Rydberg blockade on a 13-site patch of the honeycomb lattice, at detuning Δ = 3

13 atoms sit on a triangular grid of spacing 1 (dots are empty):
 1   .   2   .
   3   4   .   5
 6   .   7   8
   9  10   .  11
12   .  13   .
A radius of 1.3 blockades 13 pairs: 1–3, 2–4, 3–4, 3–6, 4–7, 5–8, 6–9, 7–8, 7–10, 8–11, 9–10, 9–12, 10–13. No such pair may be doubly excited. In units of half the Rabi frequency, H = −Σ σˣᵢ − Δk on the allowed configurations, where k counts excited atoms and Δ = 3. Bound the lowest energy E₀.

Bounds, including those on Hψ/ψ, ⟨k⟩ and the cliques' levels, are rounded outwards (lower ones down, upper ones up). Widths come from the printed bounds.

Keeping the blockade only inside the cliques {1,3}, {2,4}, {5,8}, {6}, {7}, {9,12}, {10,13}, {11} enlarges the space, which can only lower the energy. Each clique is then a superatom whose drive grows as √size, with lowest level −(3 + √(9 + 4×2))/2 > −3.562 and −(3 + √(9 + 4×1))/2 > −3.303, so E₀ ≥ −5×3.562 − 3×3.303 = −27.719.

Off-diagonal elements are ≤ 0, so E₀ ≥ min Hψ/ψ for any ψ > 0 (Barta). The N(k) configurations with k excitations leave at most F(k) atoms free to be excited. Take ψ = 2.08ᵏ. Then Hψ/ψ (last column) is lowest for an excited set that leaves the most free:
k | N | such a set | its free atoms | F | −k/2.08 − 3k − 2.08F ≥
0 | 1 | {} | {1…13} | 13 | −27.04
1 | 13 | {1} | {2,4…13} | 11 | −26.37
2 | 65 | {5,11} | {1,2,3,4,6,7,9,10,12,13} | 10 | −27.77
3 | 162 | {1,5,11} | {2,4,6,7,9,10,12,13} | 8 | −27.09
4 | 219 | {1,2,5,11} | {6,7,9,10,12,13} | 6 | −26.41
5 | 165 | {1,5,6,11,12} | {2,4,7,10,13} | 5 | −27.81
6 | 68 | {1,2,5,6,11,12} | {7,10,13} | 3 | −27.13
7 | 14 | {1,2,5,6,7,11,12} | {13} | 1 | −26.45
8 | 1 | {1,2,5,6,7,11,12,13} | {} | 0 | −27.85
So this ψ gives E₀ ≥ −27.85. From above, ψ = 4.7ᵏ weights the rows by N×22.09ᵏ, mostly k = 6 (7.8%), k = 7 (35.4%) and k = 8 (55.9%). The unrounded weights give ⟨k⟩ ≥ 7.462, so E₀ ≤ −(3 + 2/4.7)⟨k⟩ ≤ −25.56.

Now let ψ be any function of k. Barta gives E₀ ≥ −27.09 if every ratio r(k) = ψ(k+1)/ψ(k) has F(k)r(k) ≤ 27.09 − 3k − k/r(k−1). Rounding each down:
  r(0) = 27.09/13 → 2.083
  r(1) = (27.09 − 3 − 1/2.083)/11 → 2.146
  r(2) = (27.09 − 6 − 2/2.146)/10 → 2.015
  r(3) = (27.09 − 9 − 3/2.015)/8 → 2.075
  r(4) = (27.09 − 12 − 4/2.075)/6 → 2.193
  r(5) = (27.09 − 15 − 5/2.193)/5 → 1.962
  r(6) = (27.09 − 18 − 6/1.962)/3 → 2.01
  r(7) = (27.09 − 21 − 7/2.01)/1 → 2.607
and finally 27.09 − 24 − 8/2.607 ≈ 0.021 ≥ 0. This is a tridiagonal eigenproblem with squared off-diagonals (k+1)F(k) = 13, 22, 30, 32, 30, 30, 21, 8. Rayleigh's upper bound replaces F(k) by its mean (k+1)N(k+1)/N(k), giving 13, 2²×65/13 ≈ 20.0, 3²×162/65 ≈ 22.4, 4²×219/162 ≈ 21.6, 5²×165/219 ≈ 18.8, 6²×68/165 ≈ 14.8, 7²×14/68 ≈ 10.1, 8²×1/14 ≈ 4.57.

Or each excited atom brings its own factor:
atoms | neighbours | factor | true occupation ≈
1, 12 | 1: {3} | 3 | 0.91
2, 13 | 2: {4} | 3 | 0.91
5, 11 | 5: {8} | 3.18 | 0.92
6 | 6: {3,9} | 3 | 0.91
3, 9 | 3: {1,4,6} | 0.5 | 0.001
4, 10 | 4: {2,3,7} | 0.5 | 0.001
7 | 7: {4,8,10} | 3 | 0.91
8 | 8: {5,7,11} | 0.28 | <0.0001
Of the 708 configurations, none is worse than the first of these three:
  none excited, all free: −6×3 − 4×0.5 − 2×3.18 − 0.28 ≥ −26.640
  {1,6,12} excited, {2,4,5,7,8,10,11,13} free: −9 − 3/3 − 3×3 − 2×0.5 − 2×3.18 − 0.28 ≥ −26.640
  {1,4,6,10,12} excited, {5,8,11} free: −15 − 3/3 − 2/0.5 − 2×3.18 − 0.28 ≥ −26.640
So E₀ ≥ −26.640, against −27.85 with one factor.

Barta's and Rayleigh's bounds, each optimized separately, with parameters counted after symmetry and widths relative to the 2.4306 that driving provably gains below −24:
  ψ(k), from the two tridiagonal eigenvalues (8 parameters): [−27.0826, −25.5839], 62%
  a factor per excited atom (8 parameters, 0.1 s): [−26.6296, −26.4303], 8.2%
  × a function of k (15 parameters): [−26.5208, −26.4303], 3.7%
  × a factor per free atom (20 parameters, 0.3 s): [−26.4327, −26.4306], 0.086%
  × pair factors at distance 2 in the blockade graph (30 parameters, 0.3 s): [−26.4318, −26.4306], 0.049%
  eigenvector (all 708 configurations): [−26.4307, −26.4306]

Eigenvectors also give E₀ ≥ −24.6133 at Δ = 2.75 and −28.2705 at 3.25. By concavity in Δ, the ground state's ⟨k⟩ lies between 4(26.4306 − 24.6133) = 7.2692 and 4(28.2705 − 26.4306) = 7.3596. So a measurement finds the one maximum independent set with probability ≥ ⟨k⟩ − 7 ≥ 0.2692 (numerically 0.49).